Sturmian bounds for LiH₆⁸⁺ as a piece of the body-centred cubic lattice

Nuclei 1–7, of charges 1, 1, 1, 1, 3, 1, 1, are fixed at (0,1,0), (0,1,2), (1,0,1), (1,2,1), (2,1,0), (3,0,1) and (3,2,1), in units of 0.6/√3. An electron in ℝ³, at distances r₁, …, r₇ from them, has H = −½Δ − 1/r₁ − 1/r₂ − 1/r₃ − 1/r₄ − 3/r₅ − 1/r₆ − 1/r₇ in atomic units. We enclose its ground energy E.

Bounds are rounded outwards (lower ones down, upper ones up), and the ratios Mv/v up for E's lower bound and down for its upper one. Gaps and percentages of −E come from the printed bounds.

The point group Cs makes the sites within {3,4} and {6,7} equivalent. The table gives the distances Rᵢⱼ, the potential of the other charges Zⱼ, and ⟨H⟩ (rounded up) in each nucleus's own 1s orbital. Distances, overlaps and matrices are shown rounded, but used unrounded.
site | to 1 | to 2 | to 3 | to 4 | to 5 | to 6 | to 7 | Σ Zⱼ/Rᵢⱼ | 1s energy
1 | 0 | 0.693 | 0.6 | 0.6 | 0.693 | 1.15 | 1.15 | 10.8 | −6.92
2 | 0.693 | 0 | 0.6 | 0.6 | 0.980 | 1.15 | 1.15 | 9.58 | −6.63
3 | 0.6 | 0.6 | 0 | 0.693 | 0.6 | 0.693 | 0.980 | 12.2 | −7.21
5 | 0.693 | 0.980 | 0.6 | 0.6 | 0 | 0.6 | 0.6 | 9.13 | −13.0
6 | 1.15 | 1.15 | 0.693 | 0.980 | 0.6 | 0 | 0.693 | 10.6 | −6.85
Site 5 gives E ≤ −13.0, and merging all 9 units of charge gives E ≥ −40.5.

In the inner product of −½Δ + k²/2, k/rᵢ = Σₙ Pᵢₙ/n, where Pᵢₙ projects on the n² Sturmians of shell n about site i (hydrogen orbitals, all with exponent k). So H ≥ −k²/2 exactly when K = Σ ZᵢPᵢₙ/n is at most k (Birman–Schwinger). Past shell N, replacing 1/n by 1/(N+1) raises K and gives a lower bound on E, while replacing it by 0 gives an upper bound. As Σₙ Pᵢₙ = 1, either leaves a finite matrix.

For N = 1, K ≤ 4.5 + ½Σ ZᵢPᵢ₁, and that sum's nonzero eigenvalues are those of Mᵢⱼ = S(Rᵢⱼ)Zⱼ, with the overlap S(R) = (1+kR)e^(−kR). For a positive v, the top one lies between the least and greatest (Mv)ᵢ/vᵢ (Collatz–Wielandt). At k = 6.1, S(0.6) = 0.120, S(0.693) = 0.076, S(0.980) = 0.018 and S(1.15) = 0.0072. Here are M, with its columns summed over equivalent sites, and a v:
M | 1 | 2 | 3,4 | 5 | 6,7 | v | Mv/v
1 | 1 | 0.076 | 0.240 | 0.229 | 0.014 | 1 | 2.018
2 | 0.076 | 1 | 0.240 | 0.053 | 0.014 | 1 | 1.490
3 | 0.120 | 0.120 | 1.076 | 0.360 | 0.094 | 1 | 2.490
5 | 0.076 | 0.018 | 0.240 | 3 | 0.240 | 3 | 3.192
6 | 0.007 | 0.007 | 0.094 | 0.360 | 1.076 | 1 | 2.265
So K ≤ 4.5 + 3.192/2 ≤ 6.1, and E ≥ −18.605.
For the upper bound, K ≥ Σ ZᵢPᵢ₁. At k = 3.8, S(0.6) = 0.335, S(0.693) = 0.261, S(0.980) = 0.114 and S(1.15) = 0.068. Here are M, with its columns summed over equivalent sites, and a v:
M | 1 | 2 | 3,4 | 5 | 6,7 | v | Mv/v
1 | 1 | 0.261 | 0.671 | 0.783 | 0.136 | 5 | 3.821
2 | 0.261 | 1 | 0.671 | 0.342 | 0.136 | 3 | 4.259
3 | 0.335 | 0.335 | 1.261 | 1.006 | 0.375 | 6 | 3.866
5 | 0.261 | 0.114 | 0.671 | 3 | 0.671 | 11 | 3.820
6 | 0.068 | 0.068 | 0.375 | 1.006 | 1.261 | 5 | 4.034
So K reaches 3.820 ≥ 3.8, and E ≤ −7.22.

More shells, with k tuned, give these bounds in interval arithmetic. Only functions invariant under Cs are needed, as the ground state is positive.
N | functions | tail 9/(N+1) | lower | upper | gap/(−E) | time
1 | 5 | 9/2 | −18.4 | −7.3 | 81% | 30 ms
2 | 22 | 3 | −14.6 | −11.0 | 26% | 20 ms
3 | 58 | 9/4 | −13.95 | −12.99 | 7.0% | 30 ms
4 | 120 | 9/5 | −13.82 | −13.46 | 2.6% | 40 ms
6 | 350 | 9/7 | −13.74 | −13.62 | 0.88% | 0.1 s
8 | 768 | 1 | −13.717 | −13.663 | 0.39% | 0.6 s
11 | 1870 | 3/4 | −13.706 | −13.681 | 0.18% | 4.0 s
From N = 6 to 11 the gap falls like N^−2.6. The upper bound passes site 5's −13.0 by N = 4. An uncertified Ritz calculation in 346 Gaussians gives −13.696.

A cut only misprices the weight beyond it. Here, uncertified, are the N = 11 trial state's weights ⟨Pᵢₙ⟩ in percent, the Gaussians' ⟨1/rᵢ⟩ = −∂E/∂Zᵢ, and the same derivative of the N = 2 lower bound.
site | n=1 | 2 | 3 | 4 | 5 | n>5 | ⟨1/rᵢ⟩ | at N=2
1 | 9.4 | 33.5 | 37.4 | 11.6 | 3.4 | 4.7 | 1.56 | 1.75
2 | 3.4 | 17.6 | 35.3 | 25.7 | 7.6 | 10.4 | 1.21 | 1.53
3 | 17.7 | 43.2 | 29.0 | 4.6 | 2.2 | 3.3 | 1.85 | 1.96
5 | 72.2 | 24.3 | 3.0 | 0.3 | 0.1 | 0.1 | 3.13 | 3.93
6 | 10.5 | 37.0 | 37.7 | 9.0 | 2.4 | 3.4 | 1.63 | 1.84
So ⟨−½Δ⟩ ≈ −13.70 + 1.56 + 1.21 + 2×1.85 + 3×3.13 + 2×1.63 ≈ 5.4. Cutting only some sites from 8 shells to 2 drops the lower bound from −13.72 to −13.93 for {2} (1.5% of −E), −13.88 for {6,7} (1.2%), −13.85 for {3,4} (0.95%), −13.82 for {1} (0.73%) and −13.73 for {5} (0.073%).

Taking one nucleus away, with the others fixed, releases its repulsion less the rise in E:
removed | N | new E | repulsion lost | net energy released
1 | 9 | [−12.221, −12.183] | [10.847, 10.848] | [9.324, 9.388]
2 | 9 | [−12.539, −12.507] | [9.579, 9.580] | [8.380, 8.438]
3 | 7 | [−11.965, −11.891] | [12.240, 12.241] | [10.42, 10.53]
5 | 12 | [−6.9872, −6.9846] | [27.391, 27.392] | [20.669, 20.699]
6 | 7 | [−12.166, −12.098] | [10.648, 10.649] | [9.040, 9.134]
Losing nucleus 5 provably releases most among these.